Lowest level of a quantum-well structure with 100 meV barriers

In this cross-section the outer rectangles reach to infinity. The inner columns are 4, 8 and 4 nm wide, and the inner rows, from the top, 8 and 8 nm high.

  1    2   [3]  [4]   5
  6   [7]  [8]  [9]  10
[11] [12] [13]  14   15
 16   17  [18] [19]  20

Brackets mark the well material, with V = 0 and effective mass m = 0.06. Elsewhere V = 100 meV and m = 0.067. Bound the lowest level E of −∇·c∇ + V in the plane, where c = (38.1/m) meV·nm², and its binding energy below the continuum of the quantum wells. Then bound the probabilities of some well-occupied rectangles.

Bounds, including those on the binding energy and probabilities, are rounded outwards (lower ones down, upper ones up). Gaps, binding energies and the probabilities' ranges come from the printed bounds.

In meV and nm, c = 635.0 in the well and 568.7 outside. Motion along any one column or row costs at least that line's one-dimensional lowest level ε.

line | well widths | ε ≥
column 1, 6, 11, 16 | 8 nm | 33.8
column 2, 7, 12, 17 | 16 nm | 13.6
column 3, 8, 13, 18 | unbounded | 0
column 4, 9, 14, 19 | unbounded and unbounded | 0
column 5, 10, 15, 20 | no well | 100
row 1, 2, 3, 4, 5 | 12 nm | 20.5
row 6, 7, 8, 9, 10 | 16 nm | 13.6
row 11, 12, 13, 14, 15 | unbounded | 0
row 16, 17, 18, 19, 20 | 12 nm | 20.5

The outermost lines put the continuum's edge between 20.5061 and 20.5062. With ε as the potential along the other axis, and the smaller c throughout, the adiabatic bound is E ≥ 13.1 by columns and 12.0 by rows. Hard walls around a 12 nm strip give E ≤ 635.0×π²/144 ≤ 43.6, too high to show binding.

Hersch's method gives each shared border its own number p, and adds p∫ψ² over that border to the energy on one side and −p∫ψ² on the other, which changes nothing in total. Each rectangle then separates into intervals with these Robin coefficients at their ends (c∂ψ/∂n + pψ = 0), and E is at least the lowest rectangle's level. The table gives each interval's two coefficients and its ground state, with rounded constants and coordinates measured within the rectangle, and adds up the exact levels, each rounded down.

rectangle | x ends: ground state | y ends: ground state | level ≥
1 | (open, −198): exp(0.348x) | (−80, open): exp(−0.141y) | 100 − 69.0 − 11.3 = 19.7
2 | (198, −198): exp(0.348x) | (−82, open): exp(−0.144y) | 100 − 69.0 − 11.9 = 19.1
3 | (198, 44): sin(0.178x + 0.52) | (−30, open): exp(−0.0472y) | 20.1 − 1.5 = 18.6
4 | (−44, 214): sin(0.178(4−x) + 0.49) | (−22, open): exp(−0.0346y) | 20.2 − 0.8 = 19.4
5 | (−214, open): exp(−0.376x) | (−16, open): exp(−0.0281y) | 100 − 80.6 − 0.5 = 18.9
6 | (open, −176): exp(0.310x) | (−122, 80): cosh(0.217(8−y) + 0.77) | 100 − 54.5 − 26.9 = 18.6
7 | (176, −48): sin(0.152x + 0.50) | (−20, 82): sin(0.0801(8−y) + 0.56) | 14.6 + 4.0 = 18.6
8 | (48, 76): cos(0.146x − 0.48) | (14, 30): cos(0.0902y − 0.24) | 13.4 + 5.1 = 18.5
9 | (−76, 228): sin(0.113(4−x) + 0.30) | (88, 22): cos(0.133y − 0.81) | 8.0 + 11.1 = 19.1
10 | (−228, open): exp(−0.401x) | (100, 16): cos(0.138y − 0.90) | 100 − 91.5 + 10.8 = 19.3
11 | (open, −80): exp(0.126x) | (196, 122): cos(0.213y − 0.97) | −10.1 + 28.7 = 18.6
12 | (80, −32): cos(0.107x − 0.87) | (100, 20): cos(0.136y − 0.86) | 7.2 + 11.7 = 18.9
13 | (32, 190): sin(0.169(8−x) + 0.51) | (24, −14): cos(0.0330y − 0.85) | 18.0 + 0.6 = 18.6
14 | (−190, 184): cosh(0.335(4−x) + 2.0) | (2, −88): cosh(0.174y + 0.020) | 100 − 63.8 − 17.3 = 18.9
15 | (−184, open): exp(−0.324x) | (2, −100): cosh(0.192y + 0.018) | 100 − 59.6 − 21.1 = 19.3
16 | (open, −84): exp(0.148x) | (open, −196): exp(0.345y) | 100 − 12.5 − 67.6 = 19.9
17 | (84, −180): cosh(0.334x + 0.48) | (open, −100): exp(0.176y) | 100 − 63.5 − 17.6 = 18.9
18 | (180, 46): sin(0.176x + 0.56) | (open, −24): exp(0.0378y) | 19.6 − 1.0 = 18.6
19 | (−46, 214): sin(0.175(4−x) + 0.48) | (open, −2): exp(0.00315y) | 19.4 − 0.1 = 19.3
20 | (−214, open): exp(−0.376x) | (open, −2): exp(0.00352y) | 100 − 80.6 − 0.1 = 19.3

Hence E ≥ 18.5, set by rectangle 8. Subdividing tightens this. Each row below uses the optimal p on its grid for the lower bound, and Rayleigh–Ritz with piecewise biquadratic functions for the upper one. Those end in exponential tails.

parts per inner side | per open side | numbers p | lower | upper | gap/binding | time
1 | 1 | 31 | 18.84 | 20.87 | 239% | 7 ms
2 | 2 | 142 | 19.40 | 19.97 | 67% | 20 ms
4 | 4 | 604 | 19.606 | 19.678 | 8.5% | 60 ms
8 | 8 | 2488 | 19.644 | 19.657 | 1.5% | 0.2 s
16 | 17 | 10676 | 19.6525 | 19.6554 | 0.34% | 1.3 s

It binds by 0.8507 to 0.8537 meV (the table divides by the first), where the adiabatic bound allows 7.5 and the certificate 2.1.

Add a potential ±v where the ground state has probability P. As a trial state it gives E(±v) ≤ E ± vP, so with E ≤ 19.6554, Hersch's lower bounds on E(+v) and E(−v) confine P.

place | v | E(+v) ≥ | E(−v) ≥ | proved range of P | best trial state
3 | 0.5 | 19.7575 | 19.5145 | 20.4% to 28.2% | 24.3%
8 | 1 | 19.8089 | 19.4664 | 15.3% to 18.9% | 17.1%
13 | 1 | 19.7648 | 19.5142 | 10.9% to 14.2% | 12.5%
18 | 0.5 | 19.6992 | 19.5770 | 8.7% to 15.7% | 12.1%
the barrier | 5 | 19.9621 | 19.3094 | 6.1% to 7.0% | 6.5%